Casimir bounds for Fe₄ as a butterfly

All 4 sites are Fe³⁺ (s = 5/2). H = Σ J Sᵢ·Sⱼ over 5 bonds (model values, cm⁻¹):
J = 20 on 1–3, 1–4, 2–3, 2–4
J = 10 on 1–2
Bound E₀, the lowest of its 1296 energies, by splitting H into solvable pieces.

Bounds are rounded outwards (lower ones down, upper ones up). Gaps come from the printed bounds.

If H is a sum of pieces, E₀ is at least the sum of their lowest eigenvalues. S(A) sums the spins on the sites A, so S(A)² = Σ s(s+1) + 2Σ Sᵢ·Sⱼ. Two such spins of sizes a and b, coupled to c (written a ⊗ b → c), have S(A)·S(B) = [c(c+1) − a(a+1) − b(b+1)]/2. Images are under the 4 symmetries generated by (3 4) and (1 2).

Minimizing each bond, E₀ ≥ −10×(5/2)×(5/2 + 1) − 4×20×(5/2)×(5/2 + 1) = −787.5. That would need S₁·S(2,3,4) = −3×8.75 = −26.25, below its minimum −21.25.

A star is a site with some of its neighbours. A linear program shares the couplings among stars:
  5 S₁·S(2,3,4) ≥ −5×(5/2)×(15/2 + 1) = −106.25; likewise S₂·S(1,3,4)
  15 S₁·S(3,4) ≥ −15×(5/2)×(5 + 1) = −225; likewise S₂·S(3,4)
Pairs in several pieces get their full J: 2×5 = 10 on 1–2; 15 + 5 = 20 on 1–3 (and pairs equivalent by symmetry). So E₀ ≥ −2×106.25 − 2×225 = −662.5. No weights do better: ⟨Sᵢ·Sⱼ⟩ = −6.25 on 1–2; −7.5 on 1–3, 1–4, 2–3, 2–4 obeys all such inequalities at this energy. But it makes S(1,2,3)² = 26.25 + 2×(−6.25 − 2×7.5) = −16.25, below its minimum 0.75.

Adding triangles:
  2.5 S(1,2,3)² ≥ 2.5×(1/2)×(3/2) = 1.875; likewise S(1,2,4)²
  15 S₃·S(1,2) ≥ −15×(5/2)×(5 + 1) = −225; likewise S₄·S(1,2)
Pairs in several pieces get their full J: 2×5 = 10 on 1–2; 15 + 5 = 20 on 1–3 (and pairs equivalent by symmetry). Subtract the squares' s(s+1) terms, 15×8.75 = 131.25. So E₀ ≥ 2×1.875 − 2×225 − 131.25 = −577.5. Bicliques such as S(1,2)·S(3,4) gain nothing.

S(A)², S(B)² and S(A)·S(B) commute, so mixed pieces are solvable too, bonded or not:
  20 S(1,2)·S(3,4) + 5 S(1,2)² is least at 5 ⊗ 5 → 0: 20×(−30) + 5×30 = −450
Subtract the squares' s(s+1) terms, 10×8.75 = 87.5. So E₀ ≥ −450 − 87.5 = −537.5.

Any state's mean energy bounds E₀ from above. A collinear state with 3, 4 down frustrates 1–2 and gives −4×125 + 62.5 = −437.5. In a coupled state Sᵢ acts as gᵢS(A) (projection theorem), with g = 1 at first. Joining A to B adds the energy K times the product S(A)·S(B), where K = Σ J gᵢgⱼ over the bonds between them:
  Align S(1,2) to 5: g = 1/2, inner bonds 10×6.25 = 62.5.
  Align S(3,4) to 5: g = 1/2.
  S(1,2) with S(3,4), 5 ⊗ 5 → 0: product (0 − 30 − 30)/2 = −30, K = 4×20×(1/2)×(1/2) = 20, energy −600.
So E₀ ≤ 62.5 − 600 = −537.5, with S = 0.

method | certified E₀ | relative gap to −537.50
5 bonds | ≥ −787.50 | 47%
+ 10 stars | ≥ −662.50 | 23%
+ 2 triangles | ≥ −577.50 | 7.4%
+ 1 biclique | ≥ −577.50 | 7.4%
1 piece as above | ≥ −537.50 | 0
SDP, ⟨O†O⟩ ≥ 0 for O linear in the spins (3 moments, <0.1 s) | ≥ −612.51 | 14%
SDP, O quadratic (12 moments, <0.1 s) | ≥ −537.501 | <0.001%
collinear | ≤ −437.50 | 19%
coupled | ≤ −537.50 | 0

The bounds meet: E₀ = −537.5 cm⁻¹ exactly, and the coupled state minimizes every piece of the last split at once.